Charge transfer with seven strictly correlated electrons on 9 sites of a kagome lattice

A finite lattice model has seven electrons, at most two per site. Along two unit vectors at 60°, the sites are A (3,0), B (1,1), C (3,1), D (4,1), E (1,2), F (3,2), G (0,3), H (1,3), J (2,3):

     A
  B   C D
   E   F
  G H J

The screened pair energy 120 exp(−r/3)/r is rounded to w = 86, 39, 31, 19, 15, 11 at squared distances r² = 1, 3, 4, 7, 9, 12. A pair on one site has w = 260. For 0 ≤ x ≤ 1 the mean occupations are ρ = A 0.1 + x, B 0.5, C 1.6 − x, D x, E 1.6 − x, F 1, G 0.4, H 1, J 0.8. A plan is a mixture of configurations (lists of occupied sites) with these means, and V(x) is the least mean repulsion of any plan.

The pair energies are
    A   B   C   D   E   F   G   H   J
A 260  39  86  39  31  31  15  19  19
B     260  31  15  86  19  39  31  19
C         260  86  39  86  19  31  39
D             260  19  86  11  19  31
E                 260  31  86  86  39
F                     260  19  39  86
G                         260  86  31
H                             260  86
J                                 260

Lower bounds. For a potential u on the sites, let c be the least of repulsion minus summed u over the 2304 configurations. Averaging over a plan gives V(x) ≥ c + Σ u_i ρ_i(x), a line of slope u_A + u_D − u_C − u_E. Each u below is optimal at the stated x, and a configuration that attains c is in brackets.
1. At x = 0, u = (0, 55, 277, 43, 332, 146, 71, 170, 111) has c = 1234 − 1368 = −134 (ACEEFHJ) and Σuρ = 1435.1 − 566x, so V ≥ 1301.1 − 566x.
2. At x = 1, u = (190, 0, 158, 67, 118, 146, 27, 126, 91) has c = 1060 − 928 = 132 (AADEFHJ) and Σuρ = 816.2 − 19x, so V ≥ 948.2 − 19x.
3. Lines 1 and 2 cross at x ≈ 0.65, where u = (24, 0, 158, 55, 134, 261, 31, 130, 95) has c = 973 − 802 = 171 (ABCEFHJ) and Σuρ = 949 − 213x, so V ≥ 1120 − 213x.
4. Lines 1 and 3 cross at x ≈ 0.51, where u = (24, 0, 285, 55, 261, 146, 31, 130, 95) has c = 973 − 941 = 32 (ABCEFHJ) and Σuρ = 1240.4 − 467x, so V ≥ 1272.4 − 467x.
5. Lines 2 and 3 cross at x ≈ 0.89, where u = (28, 0, 158, 67, 118, 265, 27, 126, 91) has c = 846 − 671 = 175 (ABCDFGH) and Σuρ = 919 − 181x, so V ≥ 1094 − 181x.
6. Lines 1 and 4 cross at x ≈ 0.29, where u = (0, 24, 273, 43, 297, 142, 67, 162, 107) has c = 1234 − 1278 = −44 (ACEEFHJ) and Σuρ = 1340.4 − 527x, so V ≥ 1296.4 − 527x.
7. Lines 3 and 5 cross at x ≈ 0.81, where u = (24, 0, 158, 63, 118, 261, 23, 122, 87) has c = 846 − 651 = 195 (ABCDFGH) and Σuρ = 905.8 − 189x, so V ≥ 1100.8 − 189x.
8. Lines 1 and 6 cross at x ≈ 0.12, where u = (0, 28, 277, 43, 305, 142, 71, 170, 111) has c = 1234 − 1310 = −76 (ACEEFHJ) and Σuρ = 1374.4 − 539x, so V ≥ 1298.4 − 539x.
9. Lines 4 and 6 cross at x = 0.4, where u = (0, 0, 261, 31, 261, 122, 31, 122, 71) has c = 973 − 837 = 136 (ABCEFHJ) and Σuρ = 1148.4 − 491x, so V ≥ 1284.4 − 491x.
10. Lines 6 and 9 cross at x ≈ 0.33, where u = (0, 0, 273, 43, 273, 138, 43, 138, 83) has c = 1194 − 1138 = 56 (ACDEEFH) and Σuρ = 1233.2 − 503x, so V ≥ 1289.2 − 503x.

Upper bounds. At both ends, and wherever the highest line changes, a plan attains it:
x = 0: 0.4 CCEEFHJ + 0.2 BCCEFGH + 0.2 BCEFGHJ + 0.1 ACEEFHJ + 0.1 BCEEFHJ costs 0.4·1511 + 0.2·1194 + 0.2·1028 + 0.1·1234 + 0.1·1289 = 1301.1.
Lines 1 and 8, x = 2.7/27 = 0.1: 0.2 ACEEFHJ + 0.2 BCCEFGH + 0.2 BCEFGHJ + 0.2 CCEEFHJ + 0.1 BCCEFHJ + 0.1 CDEEFHJ costs 0.2·1234 + 0.2·1194 + 0.2·1028 + 0.2·1511 + 0.1·1234 + 0.1·1277 = 1244.5.
Lines 8 and 6, x = 2/12 = 1/6: 4/15 ACEEFHJ + 0.2 BCCEFGH + 1/6 BCCEFHJ + 1/6 CDEEFHJ + 2/15 BCEFGHJ + 1/15 CCEFGHJ costs (4/15)·1234 + 0.2·1194 + (1/6)·1234 + (1/6)·1277 + (2/15)·1028 + (1/15)·1277 = 36257/30.
Lines 6 and 10, x = 7.2/24 = 0.3: 0.3 BCCEFHJ + 0.2 ACEEFHJ + 0.2 ACEFGHJ + 0.2 BCDEFGH + 0.1 CDEEFHJ costs 0.3·1234 + 0.2·1234 + 0.2·1004 + 0.2·964 + 0.1·1277 = 1138.3.
Lines 10 and 9, x = 4.8/12 = 0.4: 0.3 ACEFGHJ + 0.2 BCCEFHJ + 0.2 BCDEFHJ + 0.1 ACDEEFH + 0.1 ACEEFHJ + 0.1 BCDEFGH costs 0.3·1004 + 0.2·1234 + 0.2·1004 + 0.1·1194 + 0.1·1234 + 0.1·964 = 1088.
Lines 9 and 4, x = 12/24 = 0.5: 0.3 ACEFGHJ + 0.3 BCDEFHJ + 0.1 ABCEFHJ + 0.1 ACDEEFH + 0.1 ACDEFGH + 0.1 BCCEFHJ costs 0.3·1004 + 0.3·1004 + 0.1·973 + 0.1·1194 + 0.1·964 + 0.1·1234 = 1038.9.
Lines 4 and 3, x = 152.4/254 = 0.6: 0.3 BCDEFHJ + 0.2 ABCEFHJ + 0.2 ACDEFGH + 0.2 ACEFGHJ + 0.1 ACDEFHJ costs 0.3·1004 + 0.2·973 + 0.2·964 + 0.2·1004 + 0.1·1028 = 992.2.
Lines 3 and 7, x = 19.2/24 = 0.8: 0.3 ACDEFHJ + 0.2 ABCFGHJ + 0.2 ABDEFHJ + 0.2 ACDEFGH + 0.1 BCDEFHJ costs 0.3·1028 + 0.2·870 + 0.2·870 + 0.2·964 + 0.1·1004 = 949.6.
Lines 7 and 5, x = 6.8/8 = 0.85: 0.35 ACDEFHJ + 0.25 ABDEFHJ + 0.15 ABCFGHJ + 0.15 ACDEFGH + 0.05 ABCDFGH + 0.05 BCDFGHJ costs 0.35·1028 + 0.25·870 + 0.15·870 + 0.15·964 + 0.05·846 + 0.05·909 = 940.15.
Lines 5 and 2, x = 145.8/162 = 0.9: 0.4 ACDEFHJ + 0.2 ABDEFHJ + 0.1 ABCDFGH + 0.1 ABCFGHJ + 0.1 ABDFGHJ + 0.1 ACDEFGH costs 0.4·1028 + 0.2·870 + 0.1·846 + 0.1·870 + 0.1·779 + 0.1·964 = 931.1.
x = 1: 0.4 ACDEFHJ + 0.2 ABCDFGH + 0.2 ABDFGHJ + 0.1 AADEFHJ + 0.1 ABDEFHJ costs 0.4·1028 + 0.2·846 + 0.2·779 + 0.1·1060 + 0.1·870 = 929.2.
Mixing neighbouring plans attains it in between, so V is exact throughout. Its greatest sag below its end-to-end chord is 85.76, and relative to that the largest gap was 54% with 2 lines, 26% with 3, 7.7% with 4 or 5, 2.8% with 6 to 8 and 0.93% with 9.

At a kink two potentials are optimal, so their difference stops a combination of counts n from fluctuating:
x | slope | in every optimal plan
0.1 | −566 → −539 | 27n(BE) + 4n(F) = 58
1/6 | −539 → −527 | n(ADF) − n(EH) = −1
0.3 | −527 → −503 | 6n(ACD) + 5n(F) = 17
0.4 | −503 → −491 | 3n(AB) − n(FH) = 1
0.5 | −491 → −467 | 3n(BEG) + 2n(H) = 8
0.6 | −467 → −213 | 115n(F) − 127n(CE) = −139
0.8 | −213 → −189 | n(D) − n(GHJ) − 2n(E) = −3, and also n(ABCD) = 3
0.85 | −189 → −181 | n(BCE) = 2
0.9 | −181 → −19 | 162n(A) − 119n(F) = 43
For any bias b between −467 and −213, V(x) − bx is least at x = 0.6.